Four particles of charge −1 and two of charge 1 in a parabolic dot, at coupling 0.25

In the 3D continuum and in oscillator units, H = Σ (pᵢ² + rᵢ²)/2 + 0.25Σ qᵢqⱼ/rᵢⱼ, with each pair counted once, q = −1 for four particles and q = 1 for two, and no exchange symmetry imposed. Bound the lowest energy E.

Final and intermediate bounds are rounded outwards (lower ones down, upper ones up). Gaps come from the printed numbers.

1. Hall and Post's identity. Σ pᵢ² = ((Σ pᵢ)² + Σ (pᵢ − pⱼ)²)/6, and the same holds for positions. A pair has r = rᵢⱼ, −i∇ = (pᵢ − pⱼ)/2 and g = 3qᵢqⱼ times the coupling. H is the centre of mass, at 3/2, plus 1/3 of a sum over pairs of h = −∇² + r²/4 + g/r, with g = 0.75 for six −− pairs, 0.75 for one ++ pair and −0.75 for eight +− pairs. Replacing each h by its lowest level bounds E from below. That is an s level, so only s levels count here. At g = 0 the first two are 3/2 and 7/2. In the first, ⟨1/r⟩ = √(2/π), which is between 0.79788 and 0.79789, ⟨r⟩ is twice that, and 1/r has the variance 1 − 2/π < 0.3634.

2. Shared kinetic energy and Bazley. An attraction can take a share t of the kinetic energy, which makes a hydrogen atom at −g²/(4t) and leaves an oscillator scaled by √(1 − t). By Cauchy–Schwarz, a repulsion lifts the lowest level by at least g/⟨r⟩, up to the next s level (Bazley).
g = 0.75: h ≥ 1.5 + min(0.75/(2·0.79789), 2) ≥ 1.96998
g = −0.75: h ≥ 1.5·√0.6 − 0.75²/(4·0.4) ≥ 0.81033
So E ≥ 3/2 + (7/3)·1.96998 + (8/3)·0.81033 = 8.2575.

3. Temple's inequality. In the ground state at g = 0, h has the mean 3/2 + g√(2/π) and the variance g²(1 − 2/π). If the mean is below the second s level, the lowest is at least mean − variance/(second − mean). A repulsion only raises levels, and for an attraction, Weyl's inequality bounds the second s level by the oscillator's second plus the atom's first.
g = 0.75: the second s level is at least 3.5, and the mean is between 2.09841 and 2.09842, so h ≥ 2.09841 − 0.3634·0.75²/(3.5 − 2.09842) ≥ 1.95256, and step 2's value stays.
g = −0.75: the second s level is at least 3.5·√0.74 − 0.75²/(4·0.26) ≥ 2.469, and the mean is between 0.90158 and 0.90159, so h ≥ 0.90158 − 0.3634·0.75²/(2.469 − 0.90159) ≥ 0.77116, and step 2's value stays.
So Temple's inequality gains nothing here.

4. A squeezed Gaussian. Any state's mean energy bounds E from above. Take the ground state without charges, and multiply the variance of each relative (Jacobi) mode by some u, which makes its energy 0.75(u + 1/u). A pair whose variance is multiplied by s has ⟨1/r⟩ = √(2/π)/√s. A like pair has its group's factor. The variance of a +− pair comes from each particle's offset from its group's centre, with the share (n − 1)/(2n) for a group of n, and the rest from the centres' separation. Take u = 1.05 for the three modes within the negative charges, 0.93 for the mode within the positive charges and 0.83 for the motion of one sign against the other. A +− pair's variance is then multiplied by (3/8)·1.05 + (1/4)·0.93 + (3/8)·0.83 = 0.9375.
The relative oscillators give 0.75·(3·(1.05 + 1/1.05) + 0.93 + 1/0.93 + 0.83 + 1/0.83) ≤ 7.53543, and the charges 0.25·√(2/π)·(6/√1.05 + 1/√0.93 − 8/√0.9375) ≤ −0.27327. So E ≤ 3/2 + 7.53543 − 0.27327 ≤ 8.7622.

Result: 8.2575 ≤ E ≤ 8.7622. The gap is 31.5% of the attraction in the free ground state, 8·0.25·√(2/π) ≈ 1.60. So the charges lower the energy from 9.

Second case. H = Σ (pᵢ² + rᵢ²)/2 + 0.33Σ qᵢqⱼ/rᵢⱼ, with each pair counted once, q = −1 for four particles and q = 1 for two, and no exchange symmetry imposed.

1. Hall and Post's identity. H is the centre of mass, at 3/2, plus 1/3 of a sum over pairs of h = −∇² + r²/4 + g/r, with g = 0.99 for six −− pairs, 0.99 for one ++ pair and −0.99 for eight +− pairs.

2. Shared kinetic energy and Bazley.
g = 0.99: h ≥ 1.5 + min(0.99/(2·0.79789), 2) ≥ 2.1203
g = −0.99: h ≥ 1.5·√0.5 − 0.99²/(4·0.5) ≥ 0.5706
So E ≥ 3/2 + (7/3)·2.1203 + (8/3)·0.5706 ≥ 7.968.

3. Temple's inequality.
g = 0.99: the second s level is at least 3.5, and the mean is between 2.2899 and 2.2900, so h ≥ 2.2899 − 0.3634·0.99²/(3.5 − 2.2900) ≥ 1.9955, and step 2's value stays.
g = −0.99: the second s level is at least 3.5·√0.66 − 0.99²/(4·0.34) ≥ 2.122, and the mean is between 0.7100 and 0.7101, so h ≥ 0.7100 − 0.3634·0.99²/(2.122 − 0.7101) ≥ 0.4577, and step 2's value stays.
So Temple's inequality gains nothing here.

4. A squeezed Gaussian. Take u = 1.07 for the three modes within the negative charges, 0.9 for the mode within the positive charges and 0.8 for the motion of one sign against the other. A +− pair's variance is then multiplied by (3/8)·1.07 + (1/4)·0.9 + (3/8)·0.8 = 0.92625.
The relative oscillators give 0.75·(3·(1.07 + 1/1.07) + 0.9 + 1/0.9 + 0.8 + 1/0.8) ≤ 7.5562, and the charges 0.33·√(2/π)·(6/√1.07 + 1/√0.9 − 8/√0.92625) ≤ −0.3838. So E ≤ 3/2 + 7.5562 − 0.3838 ≤ 8.673.

Result: 7.968 ≤ E ≤ 8.673. The gap is 33.4% of the attraction in the free ground state, 8·0.33·√(2/π) ≈ 2.11. So the charges lower the energy from 9.

Third case. H = Σ (pᵢ² + rᵢ²)/2 + 0.47Σ qᵢqⱼ/rᵢⱼ, with each pair counted once, q = −1 for four particles and q = 1 for two, and no exchange symmetry imposed.

1. Hall and Post's identity. H is the centre of mass, at 3/2, plus 1/3 of a sum over pairs of h = −∇² + r²/4 + g/r, with g = 1.41 for six −− pairs, 1.41 for one ++ pair and −1.41 for eight +− pairs.

2. Shared kinetic energy and Bazley.
g = 1.41: h ≥ 1.5 + min(1.41/(2·0.79789), 2) ≥ 2.3835
g = −1.41: h ≥ 1.5·√0.4 − 1.41²/(4·0.6) ≥ 0.1203
So E ≥ 3/2 + (7/3)·2.3835 + (8/3)·0.1203 ≥ 7.382.

3. Temple's inequality.
g = 1.41: the second s level is at least 3.5, and the mean is between 2.6250 and 2.6251, so h ≥ 2.6250 − 0.3634·1.41²/(3.5 − 2.6251) ≥ 1.7992, and step 2's value stays.
g = −1.41: the second s level is at least 3.5·√0.54 − 1.41²/(4·0.46) ≥ 1.491, and the mean is between 0.3749 and 0.3750, so h ≥ 0.3749 − 0.3634·1.41²/(1.491 − 0.3750) ≥ −0.2725, and step 2's value stays.
So Temple's inequality gains nothing here.

4. A squeezed Gaussian. Take u = 1.1 for the three modes within the negative charges, 0.9 for the mode within the positive charges and 0.7 for the motion of one sign against the other. A +− pair's variance is then multiplied by (3/8)·1.1 + (1/4)·0.9 + (3/8)·0.7 = 0.9.
The relative oscillators give 0.75·(3·(1.1 + 1/1.1) + 0.9 + 1/0.9 + 0.7 + 1/0.7) ≤ 7.6253, and the charges 0.47·√(2/π)·(6/√1.1 + 1/√0.9 − 8/√0.9) ≤ −0.6217. So E ≤ 3/2 + 7.6253 − 0.6217 ≤ 8.504.

Result: 7.382 ≤ E ≤ 8.504. The gap is 37.4% of the attraction in the free ground state, 8·0.47·√(2/π) ≈ 3.00. So the charges lower the energy from 9.